3 to 19 fermions held together by a power-law potential in two dimensions

N identical fermions move in the two-dimensional continuum at zero total momentum, with H = Σpᵢ²/2m + Σv(rᵢⱼ) over all pairs and v(r) = √r. Units are ħ = m = 1. All have the same spin. Bound the bottom E of the spectrum for N = 3, 5, 9 and 19.

Bounds are rounded outwards (lower ones down, upper ones up), with each boson energy in the summary rounded up. Gaps come from the printed numbers.

Pairs. At zero total momentum H is the sum over pairs of ap² + v with a = 2/N (Hall–Post), so an even pair is above that operator's lowest even level, and an odd pair above its lowest odd one. Here every pair is odd.
Stars. H is also half the sum, over each choice of a central particle, of the others moving independently around it in ap² + v with a = 1/(N − 1) (Lévy-Leblond). They must fill its levels by Pauli's rule. Let Fₙ be the sum of the lowest n states; labels such as 1p count the levels within a partial wave. A spin state with n particles then contributes [(N − n)Fₙ + nFₙ₋₁]/2.
Upper bounds come from determinants of oscillator orbitals, the lowest being exp(−r²/2s), filled in the order x, y, xx, xy, …. With Q quanta, their internal kinetic energy is (Q + (N − 1))/2s, and their potential energy is a sum of Talmi integrals Iₖ, the means of v in the densities r²ᵏ exp(−r²/2s). As v is concave in r², any tangent α + λr² lies above it, and that solvable problem bounds E from the same side (envelope theory).

N = 3. At a = 2/3 the even and odd levels are at least 1.397 and 1.923. So E ≥ 3 × 1.923 ≥ 5.769. At a = 1/2 the lowest states are at or above 1.319 (1s) and 1.816 (1p ×2), so E ≥ 1.5 F₂ = 1.5 × 3.135 ≥ 4.702. The determinant has Q = 2 and ⟨H⟩ = 2/s + 3I₁. At s = 1.73, I₀, I₁, … ≈ 1.2362, 1.5453, so ⟨H⟩ ≈ 1.156 + 4.636 and E ≤ 5.792. The tangent at r = 2.58 has α ≈ 1.2047 and λ ≈ 0.060327, so E ≤ 3α + 4√(6λ) ≤ 6.021.

N = 5. At a = 2/5 the even and odd levels are at least 1.261 and 1.736. So E ≥ 10 × 1.736 ≥ 17.36. At a = 1/4 the lowest states are at or above 1.148 (1s), 1.581 (1p ×2) and 1.805 (2s), so E ≥ 2.5 F₄ = 2.5 × 6.115 ≥ 15.28. The determinant has Q = 6 and ⟨H⟩ = 5/s + (79/8)I₁ − (19/4)I₂ + (39/8)I₃. At s = 1.32, I₀, I₁, … ≈ 1.1554, 1.4442, 1.6247, 1.7601, so ⟨H⟩ ≈ 3.788 + 15.125 and E ≤ 18.92. The tangent at r = 2.51 has α ≈ 1.1882 and λ ≈ 0.062868, so E ≤ 10α + 10√(10λ) ≤ 19.82.

N = 9. At a = 2/9 the even and odd levels are at least 1.121 and 1.544. So E ≥ 36 × 1.544 ≥ 55.58. At a = 1/8 the lowest states are at or above 1.000 (1s), 1.376 (1p ×2), 1.572 (2s), 1.641 (1d ×2) and 1.786 (2p ×2), so E ≥ 4.5 F₈ = 4.5 × 12.178 ≥ 54.80. The determinant has Q = 17 and ⟨H⟩ = 12.5/s + (285/8)I₁ − 39I₂ + (459/8)I₃ − (147/4)I₄ + (75/4)I₅. At s = 0.95, I₀, I₁, … ≈ 1.0642, 1.3302, 1.4965, 1.6212, 1.7225, 1.8086, so ⟨H⟩ ≈ 13.16 + 52.65 and E ≤ 65.81. The tangent at r = 2.38 has α ≈ 1.15704 and λ ≈ 0.0680886, so E ≤ 36α + 25√(18λ) ≤ 69.34.

N = 19. At a = 2/19 the even and odd levels are at least 0.966 and 1.329. So E ≥ 171 × 1.329 ≥ 227.2. At a = 1/18 the lowest states are at or above 0.850 (1s), 1.170 (1p ×2), 1.336 (2s), 1.396 (1d ×2), 1.519 (2p ×2), 1.577 (1f ×2), 1.642 (3s), 1.678 (2d ×2), 1.731 (1g ×2), 1.778 (3p ×2) and 1.818 (2f ×2), so E ≥ 9.5 F₁₈ = 9.5 × 27.344 ≥ 259.7. The determinant has Q = 60 and ⟨H⟩ ≈ 39/s + 272.738 s^(1/4). At s = 0.64, ⟨H⟩ ≈ 60.94 + 243.94 and E ≤ 304.9. The tangent at r = 2.29 has α ≈ 1.135 and λ ≈ 0.07214, so E ≤ 171α + 78√(38λ) ≤ 323.3.

Summary. The first bound puts every pair in the even level. The gap is between the best lower bound and the upper one, relative to the trial state's kinetic energy.
N | no Pauli rule | parity | stars | upper bound | gap
3 | 4.191 | 5.769 | 4.702 | 5.792 | 2.0% (parity)
5 | 12.61 | 17.36 | 15.28 | 18.92 | 41% (parity)
9 | 40.35 | 55.58 | 54.80 | 65.81 | 78% (parity)
19 | 165.1 | 227.2 | 259.7 | 304.9 | 74% (stars)
Subtracting the energy of a Gaussian state of as many bosons proves that antisymmetry costs at least 5.769 − 4.218 = 1.551 for N = 3, 17.36 − 12.70 = 4.66 for N = 5, 55.58 − 40.63 = 14.95 for N = 9 and 259.7 − 166.2 = 93.5 for N = 19.